Testing second-order perturbation theory for a quadratic-plus-quartic potential in two dimensions

(a) A particle in two dimensions has H = −∇² + V with V = r⁴ + 91r²/10 (ħ²/2m = 1). E₀ is its lowest energy with angular momentum ℓ = 1. Let C be the energy through second order in P = r⁴ + r²/10. First order is too high and the second-order term is negative, which suggests E₀ ≥ C. Prove or refute this.
(b) As in (a), with V = r⁴ + 10r² and P = r⁴ + r².

Bounds are rounded outwards (lower ones down, upper ones up), and in the proof C is rounded towards E₀. Gaps and percentages come from the rounded numbers as printed.

(a) Writing ψ = re^(iθ)f(r) makes f a radial function in 4 dimensions, with ∇²f = f″ + 3f′/r and weight r³.

Without P the state is φ = e^(−3r²/2), at energy 12. Averaging over the normalized φ², ⟨rⁿ⁺²⟩/⟨rⁿ⟩ = (n + 4)/6, so ⟨r²⟩ = 2/3, ⟨r⁴⟩ = 2/3, ⟨r⁶⟩ = 8/9 and ⟨r⁸⟩ = 40/27. Then the first order is ⟨r⁴ + r²/10⟩ = 2/3 + 1/15 = 11/15. The correction gφ solves −∇²g + 6rg′ = −r⁴ − r²/10 + 11/15, and matching powers gives g = −r⁴/24 − 11r²/120. The second order is
  ⟨g(P − 11/15)⟩ = ⟨−r⁸/24 − 23r⁶/240 + 77r⁴/3600 + 121r²/1800⟩ = −5/81 − 23/270 + 77/5400 + 121/2700 = −1423/16200
so C = 12 + 11/15 − 1423/16200 < 12.6455.

Let E₁ be the next level in this sector. The harmonic potential V₀ = 49r²/4 has levels eₙ = (7/2)(4n + 4). Since
  V − V₀ + 5/2 = r⁴ − 63r²/20 + 5/2 = (r² − 63/40)² + 31/1600 ≥ 0
min–max gives E₁ ≥ 28 − 5/2 = 51/2. If E₁ ≥ ρ, then (H − E₀)(H − ρ) ≥ 0, so a state of mean energy η < ρ and variance σ² gives Temple's bounds η − σ²/(ρ − η) ≤ E₀ ≤ η.

For f = φ = e^(−5r²/3), (H − 40/3)f = (r⁴ − 181r²/90)φ. Averaging over the normalized φ², ⟨rⁿ⁺²⟩/⟨rⁿ⟩ = 3(n + 4)/20, so ⟨r²⟩ = 3/5, ⟨r⁴⟩ = 27/50, ⟨r⁶⟩ = 81/125 and ⟨r⁸⟩ = 243/250. Then
  (f, (H − 40/3)f) = ⟨r⁴ − 181r²/90⟩ = 27/50 − 181/150 = −2/3
  ‖(H − 40/3)f‖² = ⟨r⁸ − 181r⁶/45 + 32761r⁴/8100⟩ = 243/250 − 1629/625 + 32761/15000 = 1649/3000
so η = 40/3 − 2/3 = 38/3 and σ² = 1649/3000 − (2/3)² = 947/9000. Thus E₀ ≥ 38/3 − (947/9000)/(51/2 − 38/3) > 12.6584. That exceeds C, so the claim is true here.

So 12.6584 ≤ E₀ ≤ 12.6667, a gap of 0.066% of the height above the bottom of the well. Numerically (uncertified) E₀ ≈ 12.66256. On the same scale the lower bound misses it by 0.033%, and the upper by 0.033%. C ≈ 12.64549 lies below the numerical E₀ by 0.13% of that scale.

(b) Without P the state is φ = e^(−3r²/2), at energy 12. Averaging over the normalized φ², ⟨rⁿ⁺²⟩/⟨rⁿ⟩ = (n + 4)/6, so ⟨r²⟩ = 2/3, ⟨r⁴⟩ = 2/3, ⟨r⁶⟩ = 8/9 and ⟨r⁸⟩ = 40/27. Then the first order is ⟨r⁴ + r²⟩ = 2/3 + 2/3 = 4/3. The correction gφ solves −∇²g + 6rg′ = −r⁴ − r² + 4/3, and matching powers gives g = −r⁴/24 − r²/6. The second order is
  ⟨g(P − 4/3)⟩ = ⟨−r⁸/24 − 5r⁶/24 − r⁴/9 + 2r²/9⟩ = −5/81 − 5/27 − 2/27 + 4/27 = −14/81
so C = 12 + 4/3 − 14/81 = 1066/81 < 13.16050.

For real W(r), integrating ‖f′ + Wf‖² by parts gives H = A†A + U, with A = d/dr + W and U = V + div W − W², where div W = W′ + 3W/r (it is enough to treat f that vanish near r = 0). As A†A ≥ 0, E₀ ≥ inf U, and a number lies under U if the difference can be written with no negative term. With W = kr² + br + a, U = (1 − k²)r⁴ − 2bkr³ + (−2ak − b² + 10)r² + (5k − 2ab)r + 4b − a² + 3a/r, and inf U is largest near a = 0.0511, b = 3.09 and k = 0.295. For W = 5r²/16 + 49r/16 + 1/16,
  div W = 25r/16 + 49/4 + 3/(16r) and W² = 25r⁴/256 + 245r³/128 + 2411r²/256 + 49r/128 + 1/256
  U = 231r⁴/256 − 245r³/128 + 149r²/256 + 151r/128 + 3135/256 + 3/(16r)
  r(U − 79/6) = 231r⁵/256 − 245r⁴/128 + 149r³/256 + 151r²/128 − 707r/768 + 3/16 = (r − 1)²[(r − 1/2)²(231r/256 + 383/6144) + (4489/6144)(r − 65/134)²] + 5r³/768 + r²/96 ≥ 0
so E₀ ≥ 79/6 > 13.16666. That exceeds C, so the claim is true here.

Upper bound. The mean energy of any trial state is at least E₀. The state f = e^(−ar²/2) has ⟨rⁿ⁺²⟩/⟨rⁿ⟩ = (n + 4)/(2a), and kinetic energy 2a. So ⟨H⟩ = 2a + 6/a² + 20/a, which has a minimum near a = 3.43, and a = 17/5 gives E₀ ≤ 34/5 + 150/289 + 100/17 = 19076/1445 < 13.20139.

A more flexible state does better. Take f = (1 + 3r²/8)φ with φ = e^(−2r²), so that f′/φ = −3r³/2 − 13r/4. Averaging over the normalized φ², ⟨rⁿ⁺²⟩/⟨rⁿ⟩ = (n + 4)/8, so ⟨r²⟩ = 1/2, ⟨r⁴⟩ = 3/8, ⟨r⁶⟩ = 3/8 and ⟨r⁸⟩ = 15/32. Then
  norm = ⟨9r⁴/64 + 3r²/4 + 1⟩ = 27/512 + 3/8 + 1 = 731/512
  kinetic = ⟨9r⁶/4 + 39r⁴/4 + 169r²/16⟩ = 27/32 + 117/32 + 169/32 = 313/32
  potential = ⟨9r⁸/64 + 69r⁶/32 + 17r⁴/2 + 10r²⟩ = 135/2048 + 207/256 + 51/16 + 5 = 18559/2048
and E₀ ≤ (313/32 + 18559/2048)/(731/512) = 38591/2924 < 13.19802.

So 13.16666 ≤ E₀ ≤ 13.19802, a gap of 0.24% of the height above the bottom of the well. Numerically (uncertified) E₀ ≈ 13.197925. On the same scale the lower bound misses it by 0.24%, and the upper bounds 13.20139 and 13.19802 by 0.026% and 0.00072%. C ≈ 13.160494 lies below the numerical E₀ by 0.28% of that scale.